A one-dimensional mixture of two Bose gases and one Fermi gas with contact repulsion

Spinless particles fill an infinite line, with ħ = 1, total density 1 and pair potentials λc δ(x − x′). We bound the ground-state energy per particle, E, at λ = 0.02, 0.1, 0.5 and 5.

Species | Density | Mass | c with A | c with B | c with C
A (boson) | 0.4 | 1 | 5 | 1 | 0
B (boson) | 0.3 | 1 | 1 | 5 | 3
C (fermion) | 0.3 | 5 | 0 | 3 | –

Bounds on E and e(γ) are rounded outwards (lower ones down, upper ones up). Gaps come from the printed numbers.

A Lieb–Liniger gas of density n, inverse mass μ and coupling g has the energy density μn³e(γ)/2, with γ = g/(μn). Here e rises from γ at weak coupling to π²/3, and is enclosed from its integral equation, at the unrounded γ. The lowest state of any symmetry is bosonic, so this is a lower bound for any set of species that share μ and g. Split H into such pieces, where the μ's of those that hold a species add to at most its 1/mass, and the g's of those that hold a pair to at most its λc. The pieces' energies add to a lower bound. Like fermions never meet, so their coupling counts as ∞.

λ | Piece | n | μ | g | γ | e(γ) ≥ | Energy
0.02 | AB | 0.7 | 0.31 | 0.02 | 0.0922 | 0.08084 | 0.00430
0.02 | BC | 0.6 | 0.043 | 0.06 | 2.33 | 1.158 | 0.00538
0.02 | A | 0.4 | 0.69 | 0.08 | 0.290 | 0.2290 | 0.00506
0.02 | B | 0.3 | 0.647 | 0.02 | 0.103 | 0.08968 | 0.00078
0.02 | C | 0.3 | 0.157 | ∞ | ∞ | 3.289 | 0.00697
So E ≥ 0.0224.
0.1 | AB | 0.7 | 0.31 | 0.1 | 0.461 | 0.3416 | 0.01816
0.1 | BC | 0.6 | 0.2 | 0.3 | 2.50 | 1.211 | 0.02616
0.1 | A | 0.4 | 0.69 | 0.4 | 1.45 | 0.8414 | 0.01858
0.1 | B | 0.3 | 0.49 | 0.1 | 0.680 | 0.4717 | 0.00312
So E ≥ 0.0660.
0.5 | AB | 0.7 | 0.38 | 0.5 | 1.88 | 1.007 | 0.0656
0.5 | BC | 0.6 | 0.2 | 1.49 | 12.4 | 2.456 | 0.0530
0.5 | A | 0.4 | 0.62 | 2 | 8.06 | 2.152 | 0.0427
0.5 | B | 0.3 | 0.42 | 0.51 | 4.05 | 1.594 | 0.0090
So E ≥ 0.170. Unused coupling: BC 0.01.
5 | AB | 0.7 | 0.8 | 5 | 8.93 | 2.228 | 0.3057
5 | BC | 0.6 | 0.2 | 15 | 125 | 3.187 | 0.0688
5 | A | 0.4 | 0.2 | 20 | 250 | 3.237 | 0.0207
So E ≥ 0.395. Unused coupling: BB 5.

From above, a group of species shares one Lieb–Liniger wavefunction, with μ averaged over its particles and g over its pairs. Groups that overlap are independent, and add the mean field λc n n′ for each two of their species. Separate domains divide the line; n is then the density inside one, and its energy is weighted by its share.

λ | Group | Domain (share) | n | μ | g | γ | e(γ) ≤ | Energy
0.02 | A | 1 (1) | 0.4 | 1 | 0.1 | 0.250 | 0.2010 | 0.00643
0.02 | B | 1 (1) | 0.3 | 1 | 0.1 | 0.333 | 0.2589 | 0.00350
0.02 | C | 1 (1) | 0.3 | 0.2 | ∞ | ∞ | 3.290 | 0.00888
Mean field adds 0.00780, so E ≤ 0.0267.
0.1 | A | 1 (1) | 0.4 | 1 | 0.5 | 1.25 | 0.75584 | 0.024187
0.1 | B | 1 (1) | 0.3 | 1 | 0.5 | 1.67 | 0.92837 | 0.012533
0.1 | C | 1 (1) | 0.3 | 0.2 | ∞ | ∞ | 3.2899 | 0.008883
Mean field adds 0.039000, so E ≤ 0.0847.
0.5 | A | 1 (0.59) | 40/59 | 1 | 2.5 | 3.69 | 1.518 | 0.1395
0.5 | C | 1 (0.59) | 30/59 | 0.2 | ∞ | ∞ | 3.290 | 0.0255
0.5 | B | 2 (0.41) | 30/41 | 1 | 2.5 | 3.42 | 1.456 | 0.1169
So E ≤ 0.282.
5 | A | 1 (0.58) | 20/29 | 1 | 25 | 36.3 | 2.9560 | 0.2812
5 | C | 1 (0.58) | 15/29 | 0.2 | ∞ | ∞ | 3.2899 | 0.0264
5 | B | 2 (0.42) | 5/7 | 1 | 25 | 35.0 | 2.9451 | 0.2254
So E ≤ 0.533.

Method | λ = 0.02 | λ = 0.1 | λ = 0.5 | λ = 5
E ≥, pieces of one species (0.03 s per λ) | 0.0188 | 0.0456 | 0.100 | 0.150
E ≥, pieces of up to two species (0.04 s) | 0.0224 | 0.0660 | 0.170 | 0.395
E ≥, pieces of up to three species (0.04 s) | 0.0224 | 0.0660 | 0.170 | 0.395
E ≤, all independent | 0.0267 | 0.0847 | 0.296 | 2.101
E ≤, one group | 1.2502 | 1.2502 | 1.251 | 1.251
E ≤, all apart | 0.0782 | 0.2086 | 0.522 | 0.991
E ≤, best grouping | 0.0267 | 0.0847 | 0.282 | 0.533
best gap/upper bound | 16% | 22% | 40% | 26%